Hydrogen in a hard sphere with an axial octupole and a magnetic field

In atomic units and without spin, H = ½(p + A)² − 1/r + 4(2z³ − 3x²z − 3y²z), with A = 2(−y, x, 0), in the continuum ball r < 1, with ψ = 0 at its wall. Enclose E, the lowest level with L_z = 0. Levels are counted within that sector.

Bounds are rounded outwards (lower ones and floors down, upper ones up). Gaps come from the printed numbers.

Split off U = 4(2z³ − 3x²z − 3y²z) + 2(x² + y²), which is at least −8 in the ball. The rest, including 2L_z, separates, and local energies bound its first levels:
level | orbital | at least | with U = −8
1 | 1s | 2.37 | −5.63
2 | 2p | 8.22 | 0.22
3 | 3d | 14.96 | 6.96
4 | 2s | 16.57 | 8.57
5 | 4f | 22.89 | 14.89

Try f = (1 − r)Y(0, 0), where Y(ℓ, m) are normalized spherical harmonics with Condon–Shortley signs.
  (2z³ − 3x²z − 3y²z)Y(0, 0) = r³[(2√7/7)Y(3, 0)], and ⟨r³⟩ = 5/28.
  (x² + y²)Y(0, 0) = r²[(2/3)Y(0, 0) − (2√5/15)Y(2, 0)], and ⟨r²⟩ = 2/7.
With ⟨½p²⟩ = 5 and ⟨1/r⟩ = 5/2, E ≤ 5 − 2.5 + 8/21 ≤ 2.89, and the variance is 5.175. Temple's bound E ≥ ⟨H⟩ − variance/(ρ − ⟨H⟩) needs a floor ρ under level 2 but above ⟨H⟩, and 0.22 is too low.

To raise it, replace U by sU − 8(1 − s), so that every level rises with s. A floor ρ for one level then stays valid at larger s. There, each negative root of (H − ρ)v = μ(H − ρ)²v in a basis gives a floor ρ + 1/μ for one of the levels below (Lehmann). With 105 polynomials, and each s chosen beforehand from their Ritz values:
s | floor used | new floors, from level 1 | seconds, given the matrices
0.7 | 14.89 for level 5 | 0.19, 5.97, 12.82, 14.43 | 0.004
0.85 | 14.43 for level 4 | 1.44, 7.19, 14.07 | 0.004
1 | 14.07 for level 3 | 2.68, 8.40 | 0.004
With ρ = 8.40 as the floor for level 2, the single function f gives about 2.881 − 5.175/5.519, so E ≥ 1.94. Two orthogonal functions, each normalized, do better:
function | row of H | row of H² | coefficient
(1 − r)Y(0, 0) | 2.881, 1.575 | 13.475, 47.239 | 10
(1 − r)(r − 1/2)Y(0, 0) | 1.575, 17.944 | 47.239, 468.280 | −1
That mixture has ⟨H⟩ ≈ 274.544/101 ≈ 2.7183, ⟨H²⟩ ≈ 871/101 ≈ 8.6238 and variance 1.235, so 2.50 ≤ E ≤ 2.72.

Lehmann's lower bound is Temple's for the best mixture. Here it and Ritz's upper bound use polynomials in r, x, y and z that vanish at the wall, and Δ ≈ 5.72 is the distance to level 2.
degree | functions | Lehmann from 8.40 | Ritz | gap/Δ | seconds, given the matrices
1 | 1 | 1.94 | 2.89 | 0.17 | 0.003
2 | 3 | 2.50 | 2.72 | 0.038 | 0.003
3 | 6 | 2.619 | 2.707 | 0.015 | 0.003
4 | 10 | 2.659 | 2.688 | 0.0051 | 0.003
5 | 15 | 2.68456 | 2.68536 | 1.4e-4 | 0.004
7 | 28 | 2.68518 | 2.68529 | 1.9e-5 | 0.004
9 | 45 | 2.68527967 | 2.68528016 | 8.6e-8 | 0.004
The first floor, 0.22, is below E itself.

The best function has ⟨2z³ − 3x²z − 3y²z⟩ ≈ −0.00992 (f has 0) and ⟨x² + y²⟩ ≈ 0.163 (f has 0.190), and its largest weights are 0.9987 on Y(0, 0), 9.5e-4 on Y(3, 0), 2.6e-4 on Y(2, 0), 1.1e-5 on Y(1, 0) and 8.4e-7 on Y(4, 0) (uncertified).

Scaling the applied fields:
factor | steps in s | level 2's floor before | after | lower | upper
0.1 | 1 | 7.42 | 8.22 | 2.3771 | 2.3772
0.3 | 1 | 5.82 | 8.23 | 2.4025 | 2.4026
0.7 | 1 | 2.62 | 8.31 | 2.5280 | 2.5281
1 | 3 | 0.22 | 8.40 | 2.6852 | 2.6853
1.3 | 3 | −2.18 | 8.52 | 2.8930 | 2.8931